Barta's bound for the Heisenberg model on a 16-site fragment of the square lattice

For 16 spins 1/2, H = Σ Sᵢ·Sⱼ over 21 bonds: the path 3–4–…–8, the path 9–10–…–16, 1–2, 1–5, 2–6, 3–10, 4–11, 5–12, 6–13, 7–14, 8–15. Bound the lowest energy E with total Sᶻ = 0, and the step from E to the lowest energy with Sᶻ = 1.

Bounds are rounded outwards (lower ones down, upper ones up) unless marked “about”. Errors and the step's range come from the printed bounds.

Rotating the sublattice {1,4,6,8,10,12,14,16} by π about z (Marshall) makes every exchange element −1/2, so E ≥ min Hψ/ψ for any ψ > 0 on the 12,870 configurations with 8 spins down. By Lieb–Mattis the ground state has spin (8 − 8)/2 = 0, so E is its energy. If a counts antiparallel bonds, ψ = 1 has Hψ/ψ = 5.25 − a. As a is at most 21 and averages 21×2×8×8/(16×15) = 56/5, −15.75 ≤ E ≤ −5.950.

Take ψ = tᵃ with t = 1.29. Exchanging an antiparallel bond's spins adds −½t^(the change in a) to the diagonal energy. The worst configuration at each a:
a | configurations | down spins of the worst | Hψ/ψ
21 | 2 | {2,3,5,7,9,11,13,15} | −5.25 − ½(3t⁻² + 4t⁻³ + 9t⁻⁴ + 4t⁻⁵ + t⁻⁶) ≥ −9.377
19 | 8 | {1,3,5,7,9,11,13,15} | −4.25 − ½(t² + 3t⁻² + 8t⁻³ + 7t⁻⁴) ≥ −9.111
18 | 38 | {2,4,5,7,9,11,13,15} | −3.75 − ½(t³ + 2 + 4t⁻² + 3t⁻³ + 6t⁻⁴ + 2t⁻⁵) ≥ −9.088
17 | 90 | {1,3,6,7,9,11,13,15} | −3.25 − ½(t² + 3 + 2t⁻¹ + 7t⁻² + 2t⁻³ + 2t⁻⁴) ≥ −9.288
16 | 208 | {2,3,5,6,7,9,11,15} | −2.75 − ½(t⁵ + 2 + 2t⁻¹ + 5t⁻² + 4t⁻³ + 2t⁻⁴) ≥ −9.107
15 | 482 | {2,3,6,7,9,11,13,15} | −2.25 − ½(t⁶ + t² + 1 + 2t⁻¹ + 6t⁻² + 2t⁻³ + 2t⁻⁴) ≥ −9.292
14 | 954 | {2,3,5,8,9,12,13,15} | −1.75 − ½(t⁴ + t³ + 4 + 4t⁻¹ + 4t⁻²) ≥ −8.961
13 | 1638 | {2,3,6,7,10,11,13,15} | −1.25 − ½(t⁶ + 2t² + t + 3 + t⁻¹ + 3t⁻² + t⁻³ + t⁻⁴) ≥ −9.066
12 | 2140 | {1,2,4,7,10,11,14,15} | −0.75 − ½(2t⁴ + 2t² + 2t + 2 + 4t⁻¹) ≥ −9.024
11 | 2498 | {1,3,4,5,9,12,14,15} | −0.25 − ½(t⁶ + 3t² + 2t + 5) ≥ −8.841
10 | 2142 | {1,2,10…15} | 0.25 − ½(2t⁴ + 2t³ + 2t² + 2t + 2) ≥ −8.621
9 | 1370 | {1,4,5,8,9,11,12,15} | 0.75 − ½(t⁶ + t⁴ + 2t³ + 3t² + 2) ≥ −8.582
8 | 766 | {2,3,6…10,13} | 1.25 − ½(t⁶ + t⁴ + 2t³ + 3t² + 1) ≥ −7.582
7 | 354 | {2,3,6,7,9,10,13,14} | 1.75 − ½(t⁶ + 3t⁴ + 2t³ + t²) ≥ −7.687
6 | 130 | {1…8} | 2.25 − ½(2t⁵ + 2t⁴ + 2t³) ≥ −6.239
5 | 36 | {2,6,7,8,9,13,14,15} | 2.75 − ½(t⁶ + t⁴ + 3t²) ≥ −3.435
4 | 12 | {1,2,4,5,6,11,12,13} | 3.25 − ½(t⁵ + 2t⁴ + t³) ≥ −2.379
3 | 2 | {1,3,4,5,9,10,11,12} | 3.75 − ½(t⁶ + t⁴ + t²) ≥ −0.771
So E ≥ −9.377. Raising t worsens the row a = 15, and lowering it a = 21. Numerically, those values of a hold 14% and 11% of the true state's weight.

For comparison, H is the sum of the stars of 1, 2, 3 and 4 bonds around {1,4,6,8,10,12,14,16}, with the minima −(1 + 2)/4, −(2 + 2)/4, −(3 + 2)/4 and −(4 + 2)/4, so E ≥ −0.75 − 2×1 − 4×1.25 − 1.5 = −9.25.

The eigenvector certifies −8.21948 ≤ E ≤ −8.21947. Barta's and Rayleigh's bounds, each optimized, with parameters counted after symmetry and errors relative to that upper end:
  tᵃ (1 parameter): −9.323 (13%) and −7.812 (5.0%)
  a factor per bond (12 parameters, 0.2 s): −8.931 (8.7%) and −7.970 (3.0%)
  + pairs at distance 2 (26 parameters, 0.4 s): −8.751 (6.5%) and −8.080 (1.7%)
  + all pairs (56 parameters, 2 s): −8.532 (3.8%) and −8.160 (0.72%)
Rayleigh's best t is about 1.441, and at its unrounded value Barta's bound is about −13.2.

With 7 spins down, such functions give [−8.408, −8.075]. So by them alone the singlet–triplet gap lies between −8.408 + 8.16 = −0.248 and −8.075 + 8.532 = 0.457, which doesn't even show its sign. That sector's eigenvector certifies [−8.09526, −8.09525], and the two eigenvectors narrow the difference to [0.12421, 0.12423].